Bounds on an excitation energy: 6 electrons in 5 orbitals of morpholine with its C4–H12 bond stretched to 2.00 Å

Morpholine (C₄H₉NO, SMILES C1COCCN1, with its heavy atoms numbered from the left), with its C4–H12 bond stretched from 1.10 to 2.00 Å. Bond lengths in Å: C4–C5 1.53. We keep 6 electrons in 5 localized RHF/6-31G orbitals, and freeze the other 42. Filled in the mean field: 1 = σ(C4–C5), 2 = p(O), 3 = σ(C4–H12). Empty: 4 = σ*(C4–H12), 5 = σ*(C4–C5).
H = Σ h_pq E_pq + ½ Σ (pq|rs) (E_pq E_rs − δ_qr E_ps), where E_pq = a†_p↑ a_q↑ + a†_p↓ a_q↓. It is defined by these rounded integrals, in millihartree, with h_pq = h_qp and (pq|rs) = (qp|rs) = (rs|pq). Any others are small, and are set to zero.
h11 = −2676, h22 = −2318, h33 = −1966, h44 = −1921, h55 = −1695, h12 = 49, h13 = −60, h14 = −15, h15 = −207, h23 = −102, h24 = 9, h25 = 2, h34 = −318, h35 = −32, h45 = −23
(11|11) = 699, (11|22) = 284, (11|33) = 322, (11|44) = 387, (11|55) = 624, (22|22) = 739, (22|33) = 241, (22|44) = 302, (22|55) = 281, (33|33) = 465, (33|44) = 454, (33|55) = 309, (44|44) = 498, (44|55) = 374, (55|55) = 608
(13|13) = 16, (14|14) = 22, (15|15) = 152, (23|23) = 5, (24|24) = 27, (25|25) = 5, (34|34) = 153, (35|35) = 13, (45|45) = 22
(11|12) = 5, (11|13) = −6, (11|14) = −10, (11|15) = 18, (11|23) = 21, (11|24) = 21, (11|25) = −17, (11|34) = 118, (11|35) = 32, (11|45) = −6, (22|12) = −7, (22|14) = −6, (22|15) = 41, (22|23) = 6, (22|24) = −93, (22|25) = 32, (22|34) = 64, (22|35) = −5, (22|45) = −19, (33|13) = 24, (33|14) = 22, (33|15) = 57, (33|24) = 35, (33|25) = −3, (33|34) = −25, (33|35) = −6, (33|45) = 13, (44|13) = 20, (44|14) = 16, (44|15) = 88, (44|23) = 9, (44|24) = 31, (44|25) = −3, (44|34) = 31, (44|35) = −5, (55|12) = 5, (55|13) = −9, (55|14) = −10, (55|15) = −6, (55|23) = 20, (55|24) = 19, (55|25) = −17, (55|34) = 112, (55|35) = 28, (55|45) = −10
(12|14) = 4, (12|15) = −6, (12|35) = 3, (12|45) = 4, (13|14) = 18, (13|15) = 18, (13|25) = 3, (13|34) = 7, (13|35) = 7, (13|45) = 13, (14|15) = 6, (14|25) = 3, (14|35) = 10, (14|45) = 19, (15|23) = 9, (15|24) = 8, (15|25) = 4, (15|34) = 44, (15|35) = −11, (15|45) = −8, (23|34) = 25, (23|45) = −3, (24|25) = −8, (24|34) = −3, (25|34) = −4, (25|45) = 3, (34|35) = 12, (34|45) = −14, (35|45) = 12

How far is the third singlet level above the first, and what is that state made of? Answer with proved bounds. The answer is for this Hamiltonian, not the real molecule. The exact low levels and their states were computed first, by diagonalization. No proof relies on them, but they were used to pose the problem, and help to choose where to start, which bounds to try or keep and when to stop. A ket such as |22ud0⟩ is the normalized, spin-adapted configuration with those occupations n1, n2, …, where u and d are single electrons that raise and lower the running spin by ½ (Condon–Shortley phases, creators in orbital order). Numbers are shown rounded, so 0.00 need not be exactly zero, and bounds are rounded outwards. Any number whose inputs aren't all shown comes from unrounded values, and a list of the lowest or largest may stop within a tie.

Setting up
E₁ ≤ E₂ ≤ … are the levels of H on the 50 singlet configurations of 6 electrons.
Measure energies from ⟨22200|H|22200⟩ = 2h11 + 2h22 + 2h33 + (11|11) + (22|22) + (33|33) + 4(11|22) + 4(11|33) + 4(22|33) − 2(13|13) − 2(23|23) = −2·2676 − 2·2318 − 2·1966 + 699 + 739 + 465 + 4·284 + 4·322 + 4·241 − 2·16 − 2·5 = −8671. The mean field of |22200⟩, F_pq = h_pq + Σ_r n_r [(pq|rr) − ½(pr|rq)], has F11 = −781, F22 = −534, F33 = −396, F44 = 163, F55 = 563, F12 = 47, F13 = −42, F23 = −54 and F45 = −57, with the rest at most 3 in size.
The lowest diagonal energies:
  |22200⟩ at 0
  ⟨22ud0|H|22ud0⟩ = F44 − F33 − (33|44) + 2(34|34) = 163 + 396 − 454 + 2·153 = 411 (σ(C4–H12) → σ*(C4–H12))
  ⟨2u2d0|H|2u2d0⟩ = F44 − F22 − (22|44) + 2(24|24) = 163 + 534 − 302 + 2·27 = 449 (p(O) → σ*(C4–H12))

A lower bound on E₄
The bootstrap with a penalty was tried first, without success. Bounds on E₄, E₅, E₆ and E₇ were sought with six model spaces from a greedy search, and the one below was picked for a wide gap, favouring fewer states to follow. Gershgorin's theorem, with positive weights w, comes from a square (w_g c_f ± w_f c_g)² in the amplitudes of each two coupled configurations. Outside a chosen model space, it puts H above the diagonal matrix G_f = H_ff − R_f/w_f, with R_f = Σ |H_fg| w_g over the others outside. If the model space has m configurations, then by min-max level m + 1 is at least the lowest row G_f.
Take |22200⟩, |22ud0⟩, |2u2d0⟩, |22020⟩, |u22d0⟩, |22u0d⟩, |2ud20⟩ and |2u20d⟩ as the model space. To reach a target t, start at w = 1 and keep raising each weight to the first whole number above R_f/(H_ff − t).
Take the target t = 610, the best for the fold below of ten that were tried, each raised by bisection as far as limited weights allow. Nine rows fall short, the worst needing 417/222 = 1.9 for |u2d20⟩, 897/423 = 2.1 for |u2dud⟩ and 827/441 = 1.9 for |2udud⟩. The weights settle at 8 for |u2dud⟩; 7 for |u2d20⟩; 5 for |2udud⟩ and |u2udd⟩; 4 for |220ud⟩ and |2uudd⟩; 2 to 3 for 20 more; 1 elsewhere. For example:
  |u2d20⟩: 832 − (78·8 to |u2dud⟩ + 96·2 to |02u2d⟩ + 633 to 23 others)/7 = 625
  |u2dud⟩: 1033 − (234·5 to |u2udd⟩ + 78·7 to |u2d20⟩ + 1605 to 28 others)/8 = 618
Let i and j run over a model space, and on the span of the other configurations let H be at least a diagonal matrix with entries b_f > e. Completing the square in their amplitudes folds them into the effective Hamiltonian M_ij = H_ij − Σ_f H_if H_fj/(b_f − e) (Löwdin's partitioning). As H − e has no more negative eigenvalues than M − e, and M falls as e rises, level k is at least the lesser of e and M's k-th eigenvalue.
Fold into |22200⟩, |22ud0⟩, |2u2d0⟩, |22020⟩, |u22d0⟩, |22u0d⟩, |2ud20⟩ and |2u20d⟩, with b_f = G_f and e = 435. This e is a round value near the best one, which was found numerically. The largest terms:
  |220ud⟩: couplings 17, −15, 0, −100, −7, 152, −6, −25; H_ff = 1019, b_f − e = 188
  |2u02d⟩: couplings 0, −8, −12, 0, 0, 3, 13, 153; H_ff = 1418, b_f − e = 186
  |20220⟩: couplings 27, 0, 174, 5, 0, 0, −55, 0; H_ff = 1477, b_f − e = 300
  |u220d⟩: couplings 0, 75, 12, 0, −39, 29, 0, −44; H_ff = 1024, b_f − e = 235
  |u2d20⟩: couplings 0, 13, 0, −37, 102, −19, −47, 0; H_ff = 832, b_f − e = 190
  |u2dud⟩: couplings −54, −30, 8.5, −18, 50, 33, 0, 0; H_ff = 1033, b_f − e = 183
  |02202⟩: couplings 152, 0, 0, 0, −11, −25, 0, 8.5; H_ff = 1803, b_f − e = 582
  |02ud2⟩: couplings 0, 152, 0, 0, 11, −6, 0, 0; H_ff = 2211, b_f − e = 294
Then:
  M11 = 0 − 152²/582 − 54²/183 − 59²/260 − … = −78
  M22 = 411 − 152²/294 − 75²/235 − 78²/427 − … = 278
  M33 = 449 − 174²/300 − 152²/651 − 47²/185 − … = 277
  M44 = 571 − 100²/188 − 76²/260 − 152²/1049 − … = 447
  M46 = −20 + 100·152/188 − 76·21/260 − 37·19/190 + … = 53
M's lower triangle:
  |22200⟩: −78
  |22ud0⟩: −5, 278
  |2u2d0⟩: −18, 38, 277
  |22020⟩: 137, 57, −33, 447
  |u22d0⟩: 11, 39, −49, 9, 497
  |22u0d⟩: −9, −37, −1, 53, 25, 513
  |2ud20⟩: 17, 32, 95, −63, 25, 11, 547
  |2u20d⟩: 6, 11, −28, −13, −4, 65, −18, 609
Its lowest eigenvalues are −116, 200, 276, 441 and 488. So E₄ ≥ 435.

Trial states for E₁, E₂ and E₃
The eigenvalues θ₁ ≤ θ₂ ≤ … of H in a trial space of selected configurations (Ritz values) bound the levels from above. Their unit vectors φ_k, with the largest coefficient positive, have residuals r_k = (H − θ_k)φ_k outside that space. Select |22200⟩, |22ud0⟩, |2u2d0⟩, |22020⟩, |u22d0⟩, |22u0d⟩, |2ud20⟩ and |2u20d⟩, and follow three states. Then θ = (−39.58, 343.03, 449.93) and |r|² = (30700, 40900, 59000). Here φ₁ = 0.97|22200⟩ − 0.25|22020⟩ + 0.04|22ud0⟩ − 0.02|2ud20⟩ + …; φ₂ = 0.79|22ud0⟩ − 0.47|2u2d0⟩ − 0.29|22020⟩ − 0.17|u22d0⟩ + …; φ₃ = 0.82|2u2d0⟩ + 0.47|22ud0⟩ − 0.21|2ud20⟩ + 0.18|u22d0⟩ + …. Lehmann's bound is Temple's for m states at once. If level m + 1 is at least β > θ_m, then levels 1 to m are at least the eigenvalues, in order, of the matrix L_kl = θ_k δ_kl − r_k·r_l/√((β − θ_k)(β − θ_l)). With β = 435, which isn't above θ₃, there's no bound yet.
Large residuals:
  |20220⟩: H_ff = 1477, r₁ = 23, r₂ = −84, r₃ = 0.82·174 + 0.21·55 − 0.034·27 − 0.099·5 = 153
  |u220d⟩: H_ff = 1024, r₁ = 3.1, r₂ = 0.79·75 + 0.17·39 − 0.47·12 + 0.10·29 + … = 65, r₃ = 34
  |u2d20⟩: H_ff = 832, r₁ = 10, r₂ = 5.2, r₃ = 0.18·102 + 0.21·47 + 0.47·13 + 0.099·37 + … = 36
  |ud2ud⟩: H_ff = 1230, r₁ = −9.7, r₂ = 31, r₃ = −0.82·47 + 0.47·8.5 − 0.21·13 − 0.18·14 + … = −38
  |uud2d⟩: H_ff = 1619, r₁ = −3.5, r₂ = 14, r₃ = −0.82·54 − 0.21·72 − 0.47·6.1 − 0.099·10 + … = −64
  |02202⟩: H_ff = 1803, r₁ = 0.967·152 + 0.0066·11 + 0.00034·25 − 0.00047·8.5 = 147, r₂ = −20, r₃ = −7.4
  |02ud2⟩: H_ff = 2211, r₁ = 6.1, r₂ = 0.79·152 − 0.17·11 − 0.10·6 = 118, r₃ = 73
  |0u2d2⟩: H_ff = 2237, r₁ = −2.7, r₂ = −71, r₃ = 0.82·152 − 0.13·6 − 0.18·4 = 123
Add all but |u2d20⟩ and |02202⟩, the best six of these for the windows on E₁, E₂ and E₃. Then θ = (−40.1, 318.9, 410.9) and |r|² = (30100, 8920, 9200). With β = 435, L11 = −40.06 − 30100/475 = −103, L22 = 318.91 − 8920/116 = 242, L33 = 410.943 − 9200/24.057 = 28.5, L12 = −881/√(475·116) = −3.8, L13 = −931/√(475·24.057) = −8.7 and L23 = −361/√(116·24.057) = −6.8. Its eigenvalues give E₁ ≥ −104, E₂ ≥ 28 and E₃ ≥ 242. Choosing by |r₃| gives θ = (−40.2, 323.3, 410.7), |r|² = (29800, 12500, 11100), E₁ ≥ −104, E₂ ≥ −53, E₃ ≥ 219. From here, aim for a window of at most 10 on E₃ − E₁.
Large residuals:
  |220ud⟩: H_ff = 1019, r₁ = 41, r₂ = 33, r₃ = 13
  |u2dud⟩: H_ff = 1033, r₁ = −49, r₂ = −25, r₃ = 2.6
  |u202d⟩: H_ff = 1592, r₁ = −15, r₂ = 24, r₃ = 15
  |ud220⟩: H_ff = 1094, r₁ = −1.4, r₂ = 23, r₃ = −33
  |02220⟩: H_ff = 1581, r₁ = 16, r₂ = −30, r₃ = −18
  |022ud⟩: H_ff = 1535, r₁ = 7.4, r₂ = −36, r₃ = 5.6
  |02202⟩: H_ff = 1803, r₁ = 147, r₂ = −15, r₃ = −7.5
  |02022⟩: H_ff = 2368, r₁ = −38, r₂ = −46, r₃ = −18
  |0ud22⟩: H_ff = 2453, r₁ = −3.5, r₂ = −6.8, r₃ = −33
This step's goal is to bring the window on E₃ below 4.6. Steps of up to six configurations were tried, but the best of each size falls short of that. Add all but |u202d⟩, |ud220⟩ and |0ud22⟩, the best six of these for the windows on E₁ and E₃. Then θ = (−56.5, 313.2, 410.1) and |r|² = (1950, 2860, 8500). With β = 435, L11 = −56.5 − 1950/491.5 = −60.5, L22 = 313.201 − 2865/122 = 289.7, L33 = 410.1 − 8500/24.9 = 69, L12 = 493/√(491.5·122) = 2.0, L13 = −1266/√(491.5·24.9) = −11.4 and L23 = 1354/√(122·24.9) = 25. Its eigenvalues give E₁ ≥ −61.6, E₂ ≥ 67 and E₃ ≥ 292. Choosing by |r₂| gives θ = (−44.8, 313.0, 409.9), |r|² = (23700, 2690, 8290), E₁ ≥ −94.8, E₃ ≥ 294.9.
The largest |r| are 34 on |0ud22⟩, 33 on |ud220⟩ and 31 on |00222⟩. Totals above each cut:
  above 20: nine configurations, gain 0.77, 1.7, 7.0, share 56%, 68%, 73%
  above 10: 20 configurations, gain 1.2, 2.2, 8.6, share 91%, 93%, 98%
  above 5: 26 configurations, gain 1.3, 2.3, 8.7, share 99.6%, 99%, 99.9%
Here the gains are second-order estimates, and the shares are parts of |r|², for each state in turn. This step's goal is to bring the window on E₃ below 4.6. Of the cuts on |r| that were tried (30, 20, 10 and 5), take the highest that meets the goal. Add all above 5, and then any whose new residuals are above it, which takes the trial space from 20 to 48 configurations. Then θ = (−57.8938, 310.6868, 399.6445) and |r|² = (6.67, 7.10, 11.6). With β = 435, L11 = −57.89384 − 6.67/493 = −57.90737, L22 = 310.68682 − 7.10/124 = 310.630, L33 = 399.6445 − 11.6/35.36 = 399.316, L12 = −5.71/√(493·124) = −0.023, L13 = 7.34/√(493·35.36) = 0.056 and L23 = 9.08/√(124·35.36) = 0.14. Its eigenvalues give E₁ ≥ −57.9074, E₂ ≥ 310.629 and E₃ ≥ 399.316.

Result
E₃ lies in [399.316, 399.6445] and E₁ lies in [−57.9074, −57.8938]. So the excitation energy, E₃ − E₁, is between 399.316 + 57.8938 = 457.2098 and 399.6445 + 57.9074 = 457.5519, or in [12.441, 12.451] eV. Diagonalization gives E₃ − E₁ = 457.535 (computed).

The state of E₃
Here φ₁ = 0.96|22200⟩ − 0.25|22020⟩ − 0.08|02202⟩ + 0.04|22ud0⟩ + …; φ₂ = 0.72|22ud0⟩ − 0.55|2u2d0⟩ − 0.27|22020⟩ − 0.19|u22d0⟩ + …; φ₃ = 0.72|2u2d0⟩ + 0.53|22ud0⟩ − 0.27|2ud20⟩ + 0.16|u22d0⟩ + …. As E₂ ≤ 310.6869 and E₄ ≥ 435, every other level is at least 35.3 from θ₃. The part of φ₃ on those levels is then at most |r| over that distance, so φ₃ is within arcsin(3.41/35.36) = 0.097 radians of the true state. Angles obey the triangle inequality, so in the true state these configurations have the weights:
  |2u2d0⟩: cos²(arccos 0.721 ± 0.097), in [0.42, 0.62]
  |22ud0⟩: cos²(arccos 0.531 ± 0.097), in [0.19, 0.38]
  |2ud20⟩: cos²(arccos 0.271 ± 0.097), in [0.03, 0.14]

A second case: 6 electrons in 5 orbitals of morpholine

Morpholine (C₄H₉NO, SMILES C1COCCN1, with its heavy atoms numbered from the left). Bond lengths in Å: C4–C5 1.53; C4–H12 1.10. We keep 6 electrons in 5 localized RHF/6-31G orbitals, and freeze the other 42. Filled in the mean field: 1 = σ(C4–C5), 2 = p(O), 3 = σ(C4–H12). Empty: 4 = σ*(C4–H12), 5 = σ*(C4–C5).
Now H has these integrals:
h11 = −2786, h22 = −2384, h33 = −2727, h44 = −1874, h55 = −1847, h12 = 62, h13 = −148, h14 = −30, h15 = −261, h23 = −68, h24 = −6, h25 = 4, h34 = −258, h35 = −37, h45 = −3
(11|11) = 695, (11|22) = 280, (11|33) = 405, (11|44) = 414, (11|55) = 624, (22|22) = 757, (22|33) = 283, (22|44) = 292, (22|55) = 284, (33|33) = 687, (33|44) = 632, (33|55) = 405, (44|44) = 630, (44|55) = 414, (55|55) = 608
(12|12) = 2, (13|13) = 17, (14|14) = 19, (15|15) = 153, (23|23) = 2, (24|24) = 8, (25|25) = 7, (34|34) = 159, (35|35) = 20, (45|45) = 21
(11|12) = 7, (11|13) = 19, (11|15) = 3, (11|23) = 4, (11|24) = 10, (11|25) = −21, (11|34) = 95, (11|35) = 30, (11|45) = 6, (22|12) = −6, (22|13) = −4, (22|14) = −9, (22|15) = 42, (22|23) = 8, (22|24) = −50, (22|25) = 44, (22|34) = 41, (22|35) = −9, (22|45) = −17, (33|12) = −4, (33|13) = 23, (33|14) = 28, (33|15) = 95, (33|23) = −5, (33|24) = 24, (33|25) = −8, (33|35) = 4, (33|45) = 11, (44|12) = −4, (44|13) = 14, (44|14) = 19, (44|15) = 102, (44|23) = −4, (44|24) = 24, (44|25) = −8, (44|34) = −3, (44|45) = 4, (55|12) = 6, (55|13) = 12, (55|14) = −2, (55|15) = −2, (55|23) = 5, (55|24) = 9, (55|25) = −21, (55|34) = 99, (55|35) = 22
(12|14) = 2, (12|15) = −10, (12|34) = −2, (12|35) = 2, (12|45) = 2, (13|14) = 15, (13|15) = 10, (13|34) = 9, (13|35) = 16, (13|45) = 15, (14|15) = 4, (14|23) = −2, (14|34) = −6, (14|35) = 14, (14|45) = 18, (15|23) = 3, (15|24) = 3, (15|25) = 6, (15|34) = 43, (15|35) = −5, (15|45) = −7, (23|34) = 12, (23|35) = −2, (23|45) = −2, (24|25) = −6, (24|34) = −6, (25|34) = −3, (34|35) = 6, (34|45) = −9, (35|45) = 17

How far is the third singlet level above the first, and what is that state made of? Answer with proved bounds. Again the exact levels and states were used to pose the problem, and help to choose where to start, which bounds to try or keep and when to stop.

Setting up
E₁ ≤ E₂ ≤ … are the levels of H on the 50 singlet configurations of 6 electrons.
Measure energies from ⟨22200|H|22200⟩ = 2h11 + 2h22 + 2h33 + (11|11) + (22|22) + (33|33) + 4(11|22) + 4(11|33) + 4(22|33) − 2(12|12) − 2(13|13) − 2(23|23) = −2·2786 − 2·2384 − 2·2727 + 695 + 757 + 687 + 4·280 + 4·405 + 4·283 − 2·2 − 2·17 − 2·2 = −9825. The mean field of |22200⟩ has F11 = −740, F22 = −505, F33 = −683, F44 = 616, F55 = 599, F12 = 55, F13 = −114 and F23 = −57, with the rest at most 7 in size.
The lowest diagonal energies:
  |22200⟩ at 0
  ⟨2u20d|H|2u20d⟩ = F55 − F22 − (22|55) + 2(25|25) = 599 + 505 − 284 + 2·7 = 834 (p(O) → σ*(C4–C5))
  ⟨2u2d0|H|2u2d0⟩ = F44 − F22 − (22|44) + 2(24|24) = 616 + 505 − 292 + 2·8 = 845 (p(O) → σ*(C4–H12))

A lower bound on E₄
A short sum of squares and the bootstrap with a penalty were tried first, without success. Bounds on E₄, E₅, E₆ and E₇ were sought with five model spaces from a greedy search, and the one below was picked for a wide gap, favouring fewer states to follow. Another on E₄ reached β = 844 (computed), but the simpler proof is kept.
Take |22200⟩, |22u0d⟩, |2u2d0⟩, |2u20d⟩ and |22ud0⟩ as the model space.
Take the target t = 850, the best for the fold below of ten that were tried, each raised by bisection as far as limited weights allow. Six rows fall short, the worst needing 481/130 = 3.7 for |u22d0⟩, 413/171 = 2.4 for |u220d⟩ and 940/745.5 = 1.3 for |u2dud⟩. The weights settle at 7 for |u22d0⟩; 4 for |u220d⟩; 3 for |u2dud⟩; 2 for 13 more; 1 elsewhere. For example:
  |u22d0⟩: 980 − (117·2 to |022ud⟩ + 114·2 to |u2d20⟩ + 435 to 24 others)/7 = 852
  |u220d⟩: 1021 − (159 to |u202d⟩ + 72 to |02ud2⟩ + 295.4 to 24 others)/4 = 889
Fold into |22200⟩, |22u0d⟩, |2u2d0⟩, |2u20d⟩ and |22ud0⟩, with b_f = G_f and e = 820. This e is a round value near the best one, which was found numerically. The largest terms:
  |22020⟩: couplings 159, −13, −17, 0, −5.7; H_ff = 1705, b_f − e = 363
  |220ud⟩: couplings 8.5, 115, 2, −12, −14; H_ff = 1808, b_f − e = 421
  |u22d0⟩: couplings −1.4, 13, −51, −2, 88; H_ff = 980, b_f − e = 32
  |u220d⟩: couplings 0, 92, 4, −49, 71; H_ff = 1021, b_f − e = 69
  |u2d02⟩: couplings 7.1, 113, 0, 5, 7; H_ff = 1766, b_f − e = 342
  |02202⟩: couplings 153, −14, 0, 14, 0; H_ff = 1791, b_f − e = 450
Then:
  M11 = 0 − 159²/363 − 153²/450 − 57²/145 − … = −157
  M22 = 917 − 92²/69 − 113²/342 − 115²/421 − … = 700
  M33 = 845 − 51²/32 − 153²/912 − 55²/166 − … = 678
  M44 = 834 − 49²/69 − 159²/919 − 52²/175 − … = 718
  M35 = 49 + 51·88/32 − 4·71/69 − 45·14/309 + … = 186
M's lower triangle:
  |22200⟩: −157.2
  |22u0d⟩: 16, 700
  |2u2d0⟩: −0.3, 16, 678
  |2u20d⟩: 1, 125.6, 1, 718
  |22ud0⟩: −1, −130, 186, 50, 629
Its eigenvalues are −157.5, 397, 623, 822 and 883. So E₄ ≥ 820.

Trial states for E₁, E₂ and E₃
Select |22200⟩, |22u0d⟩, |2u2d0⟩, |2u20d⟩ and |22ud0⟩, and follow three states. Their matrix's lower triangle:
  |22200⟩: 0
  |22u0d⟩: −1.4, 917
  |2u2d0⟩: −2.8, 2, 845
  |2u20d⟩: 2.8, 52, −2, 834
  |22ud0⟩: −1.4, −6, 49, −4, 985
Then θ = (0.0, 808.72, 829.72) and |r|² = (55800, 52900, 53900). Here φ₁ = 1.00|22200⟩ + …; φ₂ = 0.89|2u20d⟩ − 0.43|22u0d⟩ + 0.11|2u2d0⟩ − 0.02|22ud0⟩ + …; φ₃ = 0.95|2u2d0⟩ − 0.30|22ud0⟩ − 0.11|2u20d⟩ + 0.02|22u0d⟩ + …. With β = 820, which isn't above θ₃, there's no bound yet.
Large residuals:
  |22020⟩: H_ff = 1705, r₁ = 1.00·159 − 0.0033·17 − 0.0017·13 − 0.0013·5.7 = 159, r₂ = 4.4, r₃ = −15
  |2u02d⟩: H_ff = 2544, r₁ = −0.57, r₂ = 0.895·159 − 0.43·6 − 0.11·6 + 0.024·6 = 139, r₃ = −21
  |20220⟩: H_ff = 2477, r₁ = 8.3, r₂ = 11, r₃ = 0.947·101.8 − 0.0031·8 = 96
  |202ud⟩: H_ff = 2280, r₁ = −8.8, r₂ = 46, r₃ = −0.95·50 − 0.11·57 + 0.0031·8.5 = −54
  |u22d0⟩: H_ff = 980, r₁ = −1.4, r₂ = −15, r₃ = −0.95·51 − 0.30·88 + 0.022·13 + 0.11·2 + … = −74
  |ud2ud⟩: H_ff = 1656.5, r₁ = −3.2, r₂ = −4.6, r₃ = −0.95·55 − 0.30·2.1 − 0.11·0.71 − 0.022·1.4 + … = −53
  |02202⟩: H_ff = 1791, r₁ = 1.00·153 − 0.0035·14 − 0.0017·14 = 153, r₂ = 19, r₃ = −2.3
  |0u2d2⟩: H_ff = 2631, r₁ = 0.51, r₂ = 13, r₃ = 0.947·153 + 0.11·4 = 145
Add all but |22020⟩ and |02202⟩, the best six of these for the windows on E₁, E₂ and E₃. Then θ = (−0.1, 777.1, 795.6) and |r|² = (55700, 18500, 28000). With β = 820, L11 = −0.09 − 55700/820 = −68, L22 = 777.11 − 18460/42.9 = 347, L33 = 795.583 − 27955/24.417 = −349.3, L12 = 2880/√(820·42.9) = 15, L13 = −2500/√(820·24.417) = −18 and L23 = −5325/√(42.9·24.417) = −164.5. Its eigenvalues give E₁ ≥ −387, E₂ ≥ −69 and E₃ ≥ 384. From here, aim for a window of at most 10 on E₃ − E₁.
The largest |r| are 159 on |22020⟩, 153 on |02202⟩ and 82 on |20202⟩. Totals above each cut:
  above 50: 10 configurations, gain 31, 12, 35, share 98%, 50%, 69%
  above 30: 18 configurations, gain 31, 17, 41, share 99%, 83%, 92%
  above 10: 28 configurations, gain 32, 19, 42, share 99.999%, 99.3%, 99.2%
  above 2: 36 configurations, gain 32, 19, 42, share 99.99993%, 99.991%, 99.98%
This step's goal is to bring the window on E₃ below 4.6. Of the cuts on |r| that were tried (100, 50, 30, 20 and 10), take the highest that meets the goal. Add all above 10, and then any whose new residuals are above it, which takes the trial space from 11 to 44 configurations. Then θ = (−31.1650, 735.8918, 766.7850) and |r|² = (14.1, 60.4, 70.2). With β = 820, L11 = −31.16496 − 14.07/851 = −31.18149, L22 = 735.89183 − 60.4/84.1 = 735.17, L33 = 766.78502 − 70.2/53.2 = 765.47, L12 = 8.39/√(851·84.1) = 0.031, L13 = −13.9/√(851·53.2) = −0.065 and L23 = 31.6/√(84.1·53.2) = 0.47. Its eigenvalues give E₁ ≥ −31.1815, E₂ ≥ 735.16 and E₃ ≥ 765.47.

Result
E₃ lies in [765.47, 766.7851] and E₁ lies in [−31.1815, −31.1649]. So the excitation energy, E₃ − E₁, is between 765.47 + 31.1649 = 796.6349 and 766.7851 + 31.1815 = 797.9666, or in [21.677, 21.714] eV. Diagonalization gives E₃ − E₁ = 797.93 (computed).

The state of E₃
Here φ₁ = 0.99|22200⟩ − 0.09|22020⟩ − 0.08|02202⟩ + 0.03|u2dud⟩ + …; φ₂ = 0.65|2u20d⟩ − 0.49|22u0d⟩ + 0.34|u220d⟩ + 0.30|2u2d0⟩ + …; φ₃ = 0.75|2u2d0⟩ − 0.40|2u20d⟩ + 0.35|u22d0⟩ − 0.31|22ud0⟩ + …. As E₂ ≤ 735.8919 and E₄ ≥ 820, every other level is at least 30.8 from θ₃. The part of φ₃ on those levels is then at most |r| over that distance, so φ₃ is within arcsin(8.38/30.89) = 0.28 radians of the true state. Angles obey the triangle inequality, so in the true state these configurations have the weights:
  |2u2d0⟩: cos²(arccos 0.746 ± 0.28), in [0.28, 0.82]
  |2u20d⟩: cos²(arccos 0.398 ± 0.28), in [0.01, 0.41]
  |u22d0⟩: cos²(arccos 0.351 ± 0.28), in [0.00, 0.36]